The dipole moment μ_z of ScO₂⁻ from density matrices under an energy cap

ScO₂⁻ lies in the yz plane, with z pointing from Sc along the bisector of its two equal bonds. It has Sc–O = 1.79 Å and ∠OScO = 127°. Ĥ is the Coulomb Hamiltonian of 8 electrons (30 more are frozen) in 8 orbitals: 1a₂² 9a₁² 3b₁² 6b₂² of Hartree–Fock (RHF) in def2-TZVP, and the lowest 4 of the 6 virtual combinations closest to the MINAO space. Its rounded integrals define a finite-basis problem, not the continuum one. Energies are in mEh, with totals counted from E(RHF) = −909.550 Eh. The Fock levels are 1a₂ −166 (80% on O), 9a₁ −149 (93% on O), 3b₁ −147 (95% on O), 6b₂ −134 (98% on O), 10a₁ 233 (97% on Sc), 4b₁ 402 (95% on Sc), 11a₁ 405 (95% on Sc) and 2a₂ 486 (80% on Sc). Percentages are uncertified weights of orbitals on sets of like atoms and, below, of vectors in excitations i → a of the RHF determinant (only the largest are listed).

ψ is the lowest of 468 ¹A₁ states (in C₂v), and A is the dipole moment μ_z, Σqz over all charges q, about the centre of nuclear charge (in D). Operators are projected on these states. Enclose ⟨A⟩ in ψ by semidefinite programs over the 319 elements of the one- and two-electron density matrices, given the electron number N, the spin S and an upper bound U on the energy. Bounds are rounded outwards. Widths are taken from the printed bounds; other table entries, intermediate steps and diagnostics use unrounded values.

The one-electron matrix of A has the rounded eigenvalues −2.2, −2.15, −1.97, −1.88, 1.61, 1.63, 1.7, 2.38, and the frozen electrons add 6.74. Filling the unrounded ones from either end with 4 pairs gives A₋ = −9.7 ≤ A ≤ A₊ = 21.4. Shell by shell, RHF gives 6.737 (frozen electrons) − 2×1.550 (1a₂) − 2×2.001 (9a₁) − 2×1.970 (3b₁) − 2×1.879 (6b₂) ≈ −8.06. Every state has ⟨O†O⟩ ≥ 0 for O ~ aa (D), a†a† (Q) and a†a (G), and ⟨O†O + OO†⟩ ≥ 0 for aaa (T1) and a†aa (T2). For O ~ a†a that keep its spin and spatial symmetry, the eigenstate ψ also obeys 5 Brillouin equations ⟨[Ĥ, O]⟩ = 0 (B) and, being the lowest, stability, ⟨[O†, [Ĥ, O]]⟩ ≥ 0 (St). So ⟨A⟩ lies between the extremes of A over all density matrices that pass these tests and have ⟨Ĥ⟩ ≤ U; no gap is needed. With U = −13.91, from full CI, verified dual solutions give these intervals, whose widths are in units of 0.254, the distance from RHF's −8.062 to the uncertified true −7.808:
conditions | largest block | seconds | energy ≥ | ⟨A⟩ | width
D and occupations ≤ 2 | 13 | 0.16 | −3235 | [−9.7, 8.5] | 72
DQ | 13 | 0.24 | −35 | [−8.7, −5.1] | 14
DQG | 18 | 0.49 | −15.1 | [−8.07, −7.42] | 2.6
DQG + B | 18 | 0.48 | −15.1 | [−7.89, −7.59] | 1.2
DQG + T1 + T2 | 132 | 9.4 | −13.941 | [−7.86, −7.75] | 0.43
DQG + T1 + T2 + B | 132 | 9.7 | −13.941 | [−7.826, −7.788] | 0.15

B removes 54% of the DQG width. It cannot raise the energy bound, since the relaxed set is closed under orbital rotations. T1 and T2 take the distance from that bound to U from 1.19 to 0.031, for which a square-root law predicts a width of 0.65×√(0.031/1.19) ≈ 0.10; it is 0.11. Keeping occupations between 0 and 2, DQG + B gives [−7.92, −7.38] without D, [−7.92, −7.33] without Q and [−8.1, −5.4] without G.

On states of this N and S, with the squares O†O sorted by O's spin, the DQG certificates read, with rounded multipliers, A + 8.07 ⪰ 0.126(U − Ĥ) + squares, whose mean in ψ includes 64% from singlet G, 17% from triplet G and 7.2% from singlet Q; and −7.42 − A ⪰ 0.152(U − Ĥ) + squares, whose mean in ψ includes 58% from singlet G, 17% from triplet G and 9.7% from triplet D. DQG's extreme one-electron density matrices (uncertified) differ most in:
element | of A | at the minimum | in ψ | at the maximum
9a₁–10a₁ | 0.91 | −0.078 | −0.001 | 0.083
1a₂–2a₂ | 1.4 | −0.001 | 0.044 | 0.094
1a₂ | −1.55 | 1.987 | 1.985 | 1.974
2a₂ | 1.1 | 0.014 | 0.019 | 0.026
The minimum has |⟨[Ĥ, O]⟩| = 44 for the rotation of 1a₂ into 2a₂, and a violated doublet T2 condition, led by a†(3b₁) a(1a₂) a(2a₂). The maximum has |⟨[Ĥ, O]⟩| = 39 for the rotation of 1a₂ into 2a₂, and a violated doublet T2 condition, led by a†(3b₁) a(1a₂) a(2a₂).

Looser caps give these intervals, beside the extremes over genuine states under the same cap:
cap U | all ¹A₁ states (uncertified) | DQG | DQG + B | DQG + B + St
none | – | [−9.7, 21.4] | [−8.3, 20.5] | [−8.2, 11.1]
0 (RHF) | [−8.7, −6.5] | [−8.8, −6.3] | [−8.2, −7.0] | [−8.1, −7.0]
−13.1 (CISD) | [−8.06, −7.54] | [−8.16, −7.31] | [−7.93, −7.54] | [−7.93, −7.54]
−13.91 (full CI) | [−7.827, −7.788] | [−8.07, −7.42] | [−7.89, −7.59] | [−7.89, −7.59]

Under the RHF and CISD caps, DQG + B gives a narrower interval than perfect knowledge of which density matrices belong to states would. With no cap, B and St leave 62% of DQG's interval, and B alone 93%. The RHF value, −8.0623, is first excluded by DQG + B, and DQG + T1 + T2 + B proves that correlation in this space raises ⟨A⟩ by 0.236 to 0.275 D. ⟨A⟩ is negative, as DQ is the first to prove.